Stretching zero-point energy of propargylarsine

Consider the 8 bonds of propargylarsine (SMILES C#CC[AsH2]), with the dihedral C–C–As–(lone pair) near 60°, leaving out all other motion: 1 is C–C (1.451 Å, a = 1.8 Å⁻¹); 2 is C–C (1.213 Å, a = 1.88 Å⁻¹); 3 is C–As (2.025 Å, a = 1.5 Å⁻¹); 4 is C–H (1.102 Å, a = 1.96 Å⁻¹); 5 is C–H (1.100 Å, a = 1.96 Å⁻¹); 6 is C–H (1.073 Å, a = 1.87 Å⁻¹); 7 is As–H (1.535 Å, a = 1.53 Å⁻¹); 8 is As–H (1.531 Å, a = 1.54 Å⁻¹). With Δrᵢ a bond's extension and aᵢ its Morse parameter, let xᵢ = aᵢΔrᵢ ∈ ℝ, pᵢ = −i∂/∂xᵢ and yᵢ = 1 − exp(−xᵢ). Wilson's kinetic matrix and B3LYP/def2-SVP force constants, rounded and without couplings under 0.4%, give symmetric matrices g and f. In cm⁻¹, H = p·gp + y·fy, with

p·gp = 9.1p₁² + 9.93p₂² + 3.67p₃² + 69.7(p₄² + p₅²) + 63.4p₆² + 39.7p₇² + 40.2p₈² − 9.5p₁p₂ − 2.8p₁p₃ − 3.5p₁p₄ − 3.6p₁p₅ − 9.9p₂p₆ − 2.3p₃p₄ − 2.7p₃p₅ − 3.3p₄p₅,
y·fy = 43800y₁² + 122000y₂² + 24300y₃² + 34200y₄² + 34700y₅² + 46300y₆² + 29500y₇² + 29600y₈² + 3500y₁y₂ + 3800y₁y₃ + 1700(y₁y₄ + y₁y₅) − 1300y₂y₃ − 1200y₂y₆ + 770y₃y₄ + 240y₃y₇ + 440y₄y₅ − 270y₄y₈ − 320y₇y₈.

Bound its lowest eigenvalue E. All claims are about this model, not about experiment.

Bounds, including any figure marked "at least", are rounded outwards (lower ones down, upper ones up); within lower bounds, ε and d·η/2 are rounded up, and the bonds' energies down. The percentages below come from the printed numbers.

Uncoupled, each bond would be a Morse oscillator with energy √(gᵢᵢfᵢᵢ) − gᵢᵢ/4, in all 629.057 + 1098.181 + 297.714 + 1526.512 + 1537.757 + 1697.457 + 1072.272 + 1080.785 = 8939.735. Since |2gᵢⱼpᵢpⱼ| ≤ ε(gᵢᵢpᵢ² + gⱼⱼpⱼ²) for ε = |gᵢⱼ|/√(gᵢᵢgⱼⱼ), and likewise for f, paying for the cross terms leaves the shares (0.115, 0.302, 0.6, 0.834, 0.819, 0.802, 1, 1) of the gᵢᵢ and (0.873, 0.956, 0.91, 0.952, 0.971, 0.992, 0.989, 0.989) of the fᵢᵢ. So E ≥ 199.77 + 590.65 + 220.11 + 1361.19 + 1372.58 + 1515.48 + 1066.3 + 1074.76 = 7400.84, and with one quantum in bond 1 the next level is at least 7798.83.

Completing a square with any vector field F(x) gives p·gp ≥ div F − F·g⁻¹F. Take F = N(y − η) for a matrix N with diagonal d, so that div F = Σdᵢ(1 − yᵢ), and put η = f⁻¹d/2. What remains is a quadratic form, and

E ≥ tr N − d·η/2 whenever f − Nᵀg⁻¹N ⪰ 0.

For N = diag(290.6, 638.2, 175.6, 1448.3, 1451.3, 1531.8, 1080.2, 1085.2) that matrix has the pivots 29800, 56500, 14400, 3110, 2330, 103, 79.9, 7.03, and E ≥ 7701.2 − 64.41. The choice N = √(gf) makes the matrix vanish. Its trace is half the sum of the harmonic frequencies 560.5, 1037.6, 2162.6, 2183.4, 2229.1, 3068.6, 3128.0, 3477.5, which before their rounding is at least 8923.66. It has d = (585.22, 1070.59, 289.25, 1543.02, 1554.23, 1708.33, 1082.19, 1090.83) and η = (0.00542, 0.00443, 0.00520, 0.0223, 0.0221, 0.0185, 0.0184, 0.0186), whose unrounded values give d·η/2 ≤ 75.04.

From above, take the product of exp(−bᵢ(1 − mᵢ)xᵢ + bᵢyᵢ), with b = (69.38, 110.8, 81.37, 22.15, 22.31, 27.02, 27.26, 27.14) and means ⟨y⟩ = m = (0.00593, 0.00455, 0.00536, 0.0223, 0.0221, 0.0186, 0.0184, 0.0186). Its energy is 4432.10 (kinetic) + 4432.76 (variances) + 75.61 (m·fm). Ritz's method multiplies it by polynomials in y. Each distance below is to the best opposite bound, 8848.62 or 8848.90, relative to the anharmonic correction 75.04.

method | bound | distance | time
N diagonal | ≥ 7636.79 | 1620% | 30 ms
N on bonds that meet (30 entries) | ≥ 8810.0 | 52% | 70 ms
N full (64 entries) | ≥ 8848.62 | 0.37% | 30 ms
degree 0 (1 function) | ≤ 8940.5 | 122% | 50 ms
degree 2 (45 functions) | ≤ 8855.2 | 8.8% | 50 ms
degree 4 (495 functions) | ≤ 8849.35 | 0.97% | 80 ms
degree 6 (3003 functions) | ≤ 8848.90 | 0.37% | 200 ms

Temple's inequality cannot start, since 7798.83 is 1050 below the trial energy. So 8848.62 ≤ E ≤ 8848.90 for propargylarsine, and the uncoupled value is too high by at least 90.

Forcing some entries of N to zero, and maximizing its trace again, shows what the 5 kinds of pair with the largest |NᵢⱼNⱼᵢ| are worth; the loss is the fall in the lower bound. Couplings are relative to the geometric mean of the diagonal, and the correlation of the y's is the Ritz state's.

pairs | bonds | in g | in f | correlation | loss
(1,2) | C–C, C–C | −0.500 | 0.024 | −0.274 | 410
(2,6) | C–C, C–H | −0.197 | −0.008 | −0.095 | 250
(1,3) | C–C, C–As | −0.242 | 0.058 | −0.159 | 83
(3,5) | C–As, C–H | −0.084 | 0 | −0.032 | 56
(1,5) | C–C, C–H | −0.071 | 0.022 | −0.044 | 23

For other masses, recalculate the full N, and the Ritz value at degree 6 with b and m adapted to the new g. A deuteron on bond 4 makes g₄₄ = 37.6 and 8444.35 ≤ E ≤ 8444.64. A deuteron on bond 5 makes g₅₅ = 37.6 and 8441.11 ≤ E ≤ 8441.41. A deuteron on bond 6 makes g₆₆ = 34.18 and 8390.69 ≤ E ≤ 8391.02. A deuteron on bond 7 makes g₇₇ = 20.14 and 8542.14 ≤ E ≤ 8542.42. A deuteron on bond 8 makes g₈₈ = 20.38 and 8539.50 ≤ E ≤ 8539.78. In this model deuterium therefore prefers bond 6 (C–H), by at least 50 cm⁻¹.

Gaps and ratios use the printed bounds unless stated. Intermediate decimals and uncertified values are each rounded from full precision. The final lower bound is that of the full N, kept to eight decimals.